Bazley's matrices for the lowest Pᵉ state of two particles of masses 2 and 1 around a charge 6

In the continuum, with a fixed nucleus, in units of 1/6 bohr and 36 hartree,
H = p₁²/4 + p₂²/2 − 1/r₁ − 1/r₂ + 1/(6r₁₂).
Bound E, the bottom of the spectrum with L = 1 and even parity.

Final and intermediate bounds are rounded outwards (lower ones down, upper ones up), with their coefficients rounded in the safe direction. Gaps come from the printed bounds.

1. No repulsion. The lowest Pᵉ levels Eₖ are −3/8 (2p2p), −11/36 (2p3p), −9/32 (2p4p) and −27/100 (2p5p), with the continuum at −1/4, so E ≥ −0.375. The radial functions, before normalizing, are
2p of particle 1: r·e^(−r); 2p of particle 2: r·e^(−r/2); 3p of particle 2: (6r − r²)e^(−r/3); 4p of particle 2: (80r − 20r² + r³)e^(−r/4).

2. The matrix B of r₁₂. With x < y the two radii, r₁₂'s Legendre series contains (x²/(3y) + y)P₀ and (x⁴/(7y³) − x²/(3y))P₂. Call the radial integrals Dₖ. For example, particle 1's 2p cloud, spherically averaged, lies at a mean distance r + 5/(2r) − (5/(2r) + 5/2 + r + r²/6)e^(−2r) from a point at radius r.
B₁₁ = D₀ − D₂/5 = 2755/486, with D₀ ≈ 5.59785, D₂ = −775/2187
B₁₂ = D₀ − D₂/5 ≈ −1.62386, with D₀ ≈ −1.63089, D₂ ≈ −0.03513
B₂₂ = D₀ − D₂/5 ≈ 12.8109, with D₀ ≈ 12.7694, D₂ ≈ −0.2077
B₁₃ = D₀ − D₂/5 ≈ −0.660479, with D₀ ≈ −0.663349, D₂ ≈ −0.014351
B₂₃ = D₀ − D₂/5 ≈ −3.67344, with D₀ ≈ −3.68192, D₂ ≈ −0.04240
B₃₃ = D₀ − D₂/5 ≈ 23.1783, with D₀ ≈ 23.1527, D₂ ≈ −0.1281

3. Projecting the repulsion. On any span of these states, 1/(6r₁₂) ≥ B⁻¹/6 by Cauchy–Schwarz, while states outside it keep at least the next bare level. With 2p2p alone, B₁₁ ≤ 5.6688 gives E ≥ min(−3/8 + 1/(6·5.6688), −11/36) ≥ −0.34560.
For more states, let M = 6B + diag(1/(Eₖ − e)). By Sylvester's law of inertia, the projected operator has as many levels below e as there are Eₖ < e, less the number of M's negative pivots. Each M below comes from the rounded B, and its pivots have the same signs with the exact B.
With 2p3p added, at e = −0.34478, above one bare level, M ≈ [0.92168, −9.74316; −9.74316, 102.3597] has pivots 0.92, −0.64. So E ≥ −0.34478.
With 2p4p added, at e = −0.34456, above one bare level, M ≈ [1.16083, −9.74316, −3.962874; −9.74316, 102.5035, −22.04064; −3.962874, −22.04064, 154.8651] has pivots 1.16, 20.7, −6.22. So E ≥ −0.34456.
Likewise, at e = −0.29132, above two bare levels, M ≈ [22.06206, −9.74316, −3.962874; −9.74316, 6.6188, −22.04064; −3.962874, −22.04064, 238.3747] has pivots 22.1, 2.32, −6.73, so the second Pᵉ level is at least −0.29132.

4. A trial state. Couple the orbitals r·e^(−9r) (p) and r·e^(−4r) (p), which have ⟨p²⟩ = 81 and 16, and ⟨1/r⟩ = 9/2 and 2.
The first has the potential 1/r − (1/r + 27/2 + 81r + 243r²)e^(−18r), which over the second's radial density (4096r⁴/3)e^(−8r) gives F⁰ ≈ 2 − 0.01793 − 0.03723 − 0.04296 − 0.02974 = 1.87214. Slater's other integral is F² ≈ 0.64874, and 1/r₁₂ gives F⁰ − F²/5 ≈ 1.74239.
Multiplying the exponents by t gives ⟨H⟩ ≤ 28.25t² − 6.209601t, whose minimum at t ≈ 0.1099 proves E ≤ −0.34123.

Result: −0.34456 ≤ E ≤ −0.34123. Relative to the trial energy's rise above step 1, 0.03377, the gaps are 12.9% (one state), 10.5% (two states) and 9.9% (three states). Removing the outer particle within this sector takes between 3.28 and 3.41 hartrees.

Second case. With a fixed nucleus, in units of 1/10 bohr and 100 hartree,
H = p₁²/4 + p₂²/2 − 1/r₁ − 1/r₂ + 1/(10r₁₂).

1. No repulsion. As in the last case.

2. The matrix B of r₁₂. As in the last case.

3. Projecting the repulsion. On any span of these states, 1/(10r₁₂) ≥ B⁻¹/10 by Cauchy–Schwarz, while states outside it keep at least the next bare level. With 2p2p alone, B₁₁ ≤ 5.6688 gives E ≥ min(−3/8 + 1/(10·5.6688), −11/36) ≥ −0.35736.
For more states, let M = 10B + diag(1/(Eₖ − e)).
With 2p3p added, at e = −0.35679, above one bare level, M ≈ [1.77236, −16.23860; −16.23860, 147.6271] has pivots 1.77, −1.15. So E ≥ −0.35679.
With 2p4p added, at e = −0.35663, above one bare level, M ≈ [2.25066, −16.23860, −6.604790; −16.23860, 147.6883, −36.73440; −6.604790, −36.73440, 245.0491] has pivots 2.25, 30.5, −7.62. So E ≥ −0.35663.
Likewise, at e = −0.29701, above two bare levels, M ≈ [43.86509, −16.23860, −6.604790; −16.23860, 11.0891, −36.73440; −6.604790, −36.73440, 295.2348] has pivots 43.9, 5.08, −8.07, so the second Pᵉ level is at least −0.29701.

4. A trial state. Couple the orbitals r·e^(−13r) (p) and r·e^(−6r) (p), which have ⟨p²⟩ = 169 and 36, and ⟨1/r⟩ = 13/2 and 3.
The first has the potential 1/r − (1/r + 39/2 + 169r + 2197r²/3)e^(−26r), which over the second's radial density 10368r⁴e^(−12r) gives F⁰ ≈ 3 − 0.029834 − 0.061238 − 0.069833 − 0.047781 = 2.791314. Slater's other integral is F² ≈ 0.996755, and 1/r₁₂ gives F⁰ − F²/5 ≈ 2.591963.
Multiplying the exponents by t gives ⟨H⟩ ≤ 60.25t² − 9.240803t, whose minimum at t ≈ 0.07669 proves E ≤ −0.35432.

Result: −0.35663 ≤ E ≤ −0.35432. Relative to the trial energy's rise above step 1, 0.02068, the gaps are 14.7% (one state), 11.9% (two states) and 11.2% (three states). Removing the outer particle within this sector takes between 10.43 and 10.67 hartrees.

Third case. With a fixed nucleus, in units of 1/20 bohr and 400 hartree,
H = p₁²/4 + p₂²/2 − 1/r₁ − 1/r₂ + 1/(20r₁₂).

1. No repulsion. As in the last case.

2. The matrix B of r₁₂. As in the last case.

3. Projecting the repulsion. On any span of these states, 1/(20r₁₂) ≥ B⁻¹/20 by Cauchy–Schwarz, while states outside it keep at least the next bare level. With 2p2p alone, B₁₁ ≤ 5.6688 gives E ≥ min(−3/8 + 1/(20·5.6688), −11/36) ≥ −0.366180.
For more states, let M = 20B + diag(1/(Eₖ − e)).
With 2p3p added, at e = −0.365869, above one bare level, M ≈ [3.85746, −32.47720; −32.47720, 272.7981] has pivots 3.86, −0.64. So E ≥ −0.365869.
With 2p4p added, at e = −0.365780, above one bare level, M ≈ [4.91462, −32.47720, −13.209580; −32.47720, 272.8226, −73.46880; −13.209580, −73.46880, 475.3961] has pivots 4.91, 58.2, −4.14. So E ≥ −0.365780.
Likewise, at e = −0.301280, above two bare levels, M ≈ [99.80965, −32.47720, −13.209580; −32.47720, 22.3303, −73.46880; −13.209580, −73.46880, 513.4911] has pivots 99.8, 11.8, −2.41, so the second Pᵉ level is at least −0.301280.

4. A trial state. Couple the orbitals r·e^(−2r) (p) and r·e^(−r) (p), which have ⟨p²⟩ = 4 and 1, and ⟨1/r⟩ = 1 and 1/2.
The first has the potential 1/r − (1/r + 3 + 4r + 8r²/3)e^(−4r), which over the second's radial density (4r⁴/3)e^(−2r) gives F⁰ ≈ 1/2 − 0.006173 − 0.012346 − 0.013717 − 0.009145 = 0.458619. Slater's other integral is F² = 380/2187, and 1/r₁₂ gives F⁰ − F²/5 ≈ 0.423868.
Multiplying the exponents by t gives ⟨H⟩ ≤ 1.5t² − 1.478806t, whose minimum at t ≈ 0.4929 proves E ≤ −0.364477.

Result: −0.36578 ≤ E ≤ −0.364477. Relative to the trial energy's rise above step 1, 0.010523, the gaps are 16.2% (one state), 13.2% (two states) and 12.4% (three states). Removing the outer particle within this sector takes between 45.79 and 46.32 hartrees.